Partition function of an Ising model with couplings of both signs on a 2×4 square grid

Spins σ = ±1 on sites a to h have H = −ΣJσσ′ over 10 bonds.
J = 1: ae, bf, cg, gh
J = −1: ab, bc, cd, dh, ef, fg
Bound ln Z at kT = 1.

Bounds are rounded outwards (lower ones down, upper ones up), and the gaps between them come from the printed numbers.

As a trial state, keep only the tree ab, bf, cd, cg, dh, ef, fg. Correlations multiply along it, with t = tanh(1) = 0.7616, so the other bonds' J⟨σσ⟩ are: ae via bf, t³; bc via fg, t³; gh via cd, t³. Gibbs–Bogoliubov adds (3t³)/T to 8 ln 2 + 7 ln cosh(1), so ln Z ≥ 9.906. Retuning the tree's correlations gives 10.792, with bf moving most, to 0.99.

If a random tree contains each bond with probability ρ, then H is the mean of tree models with couplings J/ρ, and convexity bounds ln Z from above. With the two trees
ab, ae, cd, dh, ef, fg, gh
ae, bc, bf, cd, cg, ef, gh
equally likely, ln Z ≤ 8 ln 2 + 3 ln cosh(2) + 4 ln cosh(1) ≤ 11.256. Over all 56 spanning trees, ρ is the effective resistance: 33/56 on bf, cg; 5/7 on bc, fg; 41/56 on ab, ae, cd, dh, ef, gh. That gives 11.094.

Any n sites can hold Σρ ≤ n − 1, and within that limit the best ρ evens out |J|/ρ. The densest part is the whole graph, with Σ|J| = 10 for seven tree bonds. So ln Z ≤ 8 ln 2 + 7 ln cosh(10/7) ≤ 11.085, whatever the signs.

Splitting Z by the relative signs of some spins merges them into one, which feels the sum of their fields. Each line bounds one branch's ln Z with its own best ρ, after any constant ΣJσσ′/T among the merged spins.
b = g: field −a + h; 7 ln 2 + 6 ln cosh(1) ≤ 7.455
b = −g: field −a − 2c + 2f − h; 7 ln 2 + 2 ln cosh(2) + 4 ln cosh(3/2) ≤ 10.924
b = g = d: field −a − c; 6 ln 2 + 4 ln cosh(1) ≤ 5.8941
b = g = −d: field −a + c + 2h; 6 ln 2 + ln cosh(2) + 4 ln cosh(1) ≤ 7.2191
b = −g = d: field −a − 3c + 2f − 2h; 6 ln 2 + ln cosh(3) + 2 ln cosh(2) + 2 ln cosh(3/2) ≤ 10.8291
b = −g = −d: field −a − c + 2f; 6 ln 2 + ln cosh(2) + 2 ln cosh(3/2) + ln cosh(1) ≤ 7.6286
b = g = d = e: field −c − f; 5 ln 2 + 2 ln cosh(1) ≤ 4.334
b = g = d = −e: field −2a − c + f; 5 ln 2 + ln cosh(2) + 2 ln cosh(1) ≤ 5.659
b = g = −d = e: field c − f + 2h; 5 ln 2 + ln cosh(2) + 2 ln cosh(1) ≤ 5.659
b = g = −d = −e: field −2a + c + f + 2h; 5 ln 2 + 2 ln cosh(2) + 2 ln cosh(1) ≤ 6.984
b = −g = d = e: field −3c + f − 2h; 5 ln 2 + ln cosh(3) + ln cosh(2) + ln cosh(1) ≤ 7.534
b = −g = d = −e: field −2a − 3c + 3f − 2h; 5 ln 2 + 2 ln cosh(3) + 2 ln cosh(2) ≤ 10.735
b = −g = −d = e: field −c + f; 5 ln 2 + 2 ln cosh(1) ≤ 4.334
b = −g = −d = −e: field −2a − c + 3f; 5 ln 2 + ln cosh(3) + ln cosh(2) + ln cosh(1) ≤ 7.534
The table sums Z over the branches, giving each its own retuned tree for the lower bound. The spins are picked greedily for the upper bound, in an untimed search. Gaps are relative to ln Z − 8 ln 2, which by enumeration is 5.303.
spins merged | ln Z ≥ | ln Z ≤ | gap | time
bg | 10.809 | 10.955 | 2.8% | 0.03 s
bgd | 10.829 | 10.902 | 1.4% | 0.05 s
bgde | 10.848 | 10.849 | 0.019% | 0.02 s

Of three rings of 4 bonds, none is frustrated. Enumeration gives the levels −10 (×2), −6 (×14), −4 (×24), −2 (×48), … and ln Z = 10.848. Bethe's choice ρ = 1 gives 9.883, which the bounds already show to be too low. At other temperatures, without branching, ln Z is bounded as follows.
T | tree ≥ | exact | reweighted ≤
4 | 5.77 | 5.87 | 5.99
2 | 6.64 | 6.90 | 7.20
1/2 | 20.69 | 20.70 | 20.72
1/4 | 40.69 | 40.69 | 40.70